Moment hierarchy for a compass–Heisenberg-type model on a partly bond-decorated Shastry–Sutherland lattice, K = (1, 1, 1), J = 0.5

Spins 1/2 with Pauli matrices σ = (X, Y, Z) sit on the infinite Shastry–Sutherland lattice with an extra site on each bond of one kind. Its 2D cell has six sites (A1 to A4, B1, B2), and A4(0,1) is A4 shifted by (0,1) cells. Each cell's twelve bonds form three symmetry classes:
class 1, K₁ = 1: x-bonds A1–A2, A3–A4(0,1); y-bonds A1–A2(0,1), A3–A4 (original bonds, making chains)
class 2, K₂ = 1: z-bonds A1–A3, A1–A3(−1,0), A2–A4, A2–A4(−1,0) (original bonds, making chains)
class 3, K₃ = 1: x-bonds A1–B2, A3–B1; y-bonds A2–B1, A4–B2(1,−1) (making three-site paths)
H = Σ K σᵞᵢσᵞⱼ + J Σ σᵢ·σⱼ counts each bond once, with J = 0.5. Here γ is the bond's own axis. Bound the ground-state energy per site, e.

Bounds and proved ranges are rounded outwards (lower ends down, upper ends up). Gaps and percentages come from the printed numbers.

Let k₁, k₂, k₃ be the means of ⟨σᵞσᵞ⟩ over each class and c₁, c₂, c₃ those of ⟨σ·σ⟩ over each class. Then e = (2/3)k₁ + (2/3)k₂ + (2/3)k₃ + (1/3)c₁ + (1/3)c₂ + (1/3)c₃. A symmetry that permutes the bonds' axes permutes X, Y and Z with them, by a rotation that includes time reversal if the permutation is odd. One bond is diagonal in Bell states, with levels −2.5, −0.5, 1.5, 1.5. Term by term, e ≥ −2 × 2.5 = −5.0000.

Any state bounds e from above. These repeat a unit along the given cell vectors, perhaps with commuting or disjoint gates on top, so that interval arithmetic can evaluate them on the infinite lattice.
optimized unit | repeated by | e ≤
six unentangled spins | (1,0) (0,1) | −1.7065
six spins with 12 commuting gates exp(−iθSᶻSᶻ), one a bond, in local axes | (1,0) (0,1) | −2.1204
one 12-site cluster | (1,1) (1,−1) | −2.0476
one 12-site cluster joined by two 4-site gates | (1,1) (1,−1) | −2.1690

The matrix ⟨P†Q⟩ over any list of operators is positive semidefinite in every state. A ground state averaged over symmetries keeps its energy, so entries can be equated under translations and 4 point operations, and many vanish or coincide by spin symmetries and time reversal. Optimizing over the remaining entries, or moments, is a semidefinite program, whose dual certificate is verified in interval arithmetic. Lists are centred on A1 and B1, with 1 included, and reach is the sum of an operator's sites' distances from the centre, in bonds. For example, with A1, A2, A2(0,1), A3 as sites 0 to 3, the matrix's real part includes
P \ Q | X₀ | X₁ | X₂ | iZ₀Y₂ | iZ₀Y₃
X₀ | 1 | k₁ | ⟨X₀X₂⟩ | k₁ | ⟨Y₀Y₃⟩
X₁ | k₁ | 1 | ⟨X₁X₂⟩ | 0 | 0
X₂ | ⟨X₀X₂⟩ | ⟨X₁X₂⟩ | 1 | −⟨Z₀Z₂⟩ | 0
iZ₀Y₂ | k₁ | 0 | −⟨Z₀Z₂⟩ | 1 | ⟨Y₂Y₃⟩
iZ₀Y₃ | ⟨Y₀Y₃⟩ | 0 | 0 | ⟨Y₂Y₃⟩ | 1

rung | operators added (how many at each centre) | moments | e ≥ | relative gap to −2.1690 | seconds
1 | X, Y, Z to reach 1 (18+9); H's own bond strings to reach 1 (15+6) | 32 | −2.6019 | 20% | <0.1
2 | X, Y, Z to reach 4 (171+129); H's own bond strings to reach 3 (66+30) | 1243 | −2.5974 | 20% | 0.9
3 | other Pauli strings on bonds to reach 1 (30+12) | 1243 | −2.3442 | 8.1% | 1
4 | X, Y, Z to reach 8 (627+549); other Pauli strings on bonds to reach 3 (132+60) | 3610 | −2.3180 | 6.9% | 40

Starting from rung 3's −2.3442, each group of operators is either dropped or extended by one shell, and the extensions' gains were used to choose rung 4:
operators | e ≥ if dropped | next reach (how many) | moments | e ≥ if extended
X, Y, Z | −2.5974 | 5 (258+207) | 1505 | −2.3338
H's own bond strings | −2.3442 | 5 (153+96) | 2695 | −2.3442
other Pauli strings on bonds | −2.5974 | 3 (132+60) | 2220 | −2.3328
Of the extensions that were run, that of other Pauli strings on bonds gains most, 0.0114 or 6.5% of that rung's gap.

Rung 4 raises the −5.0000 found by hand to −2.3180, with a separate certificate that isn't printed. So −2.3180 ≤ e ≤ −2.1690, which is 0.4625 to 0.6115 below the unentangled state's −1.7065. Diagonalizing 12 sites with periods (1,1) (1,−1) gives an uncertified −2.3457, which the lower bound rules out for the infinite lattice. Minimizing and maximizing a mean under rung 3 and e ≤ −2.1690 bounds it too.
symmetry-averaged mean | rung 4, uncertified | best trial state | proved range
k₁ | −0.420 | −0.255 | −0.627 to −0.092
k₂ | −0.446 | −0.676 | −0.875 to −0.060
k₃ | −0.581 | −0.423 | not run
c₁ | −1.197 | −1.190 | not run
c₂ | −1.196 | −0.962 | not run
c₃ | −1.666 | −1.646 | −1.995 to −0.887

At other values of J, rung 3 and a state with commuting gates, its repeating unit and angles chosen afresh for each row, give these bounds, beside some of the rung's uncertified means:
J | e ≥ | e ≤ | relative gap | c₁ | c₂ | c₃
−0.1 | −1.0399 | −0.9168 | 13% | 0.10 | −0.0002 | 0.19
0.1 | −1.2699 | −1.1321 | 12% | −1.09 | −1.14 | −1.56
0.3 | −1.7987 | −1.6225 | 11% | −1.20 | −1.20 | −1.66
0.7 | −2.8947 | −2.6204 | 10% | −1.22 | −1.22 | −1.69
0.9 | −3.4473 | −3.1215 | 10% | −1.23 | −1.23 | −1.70
1.3 | −4.5554 | −4.1251 | 10% | −1.23 | −1.23 | −1.70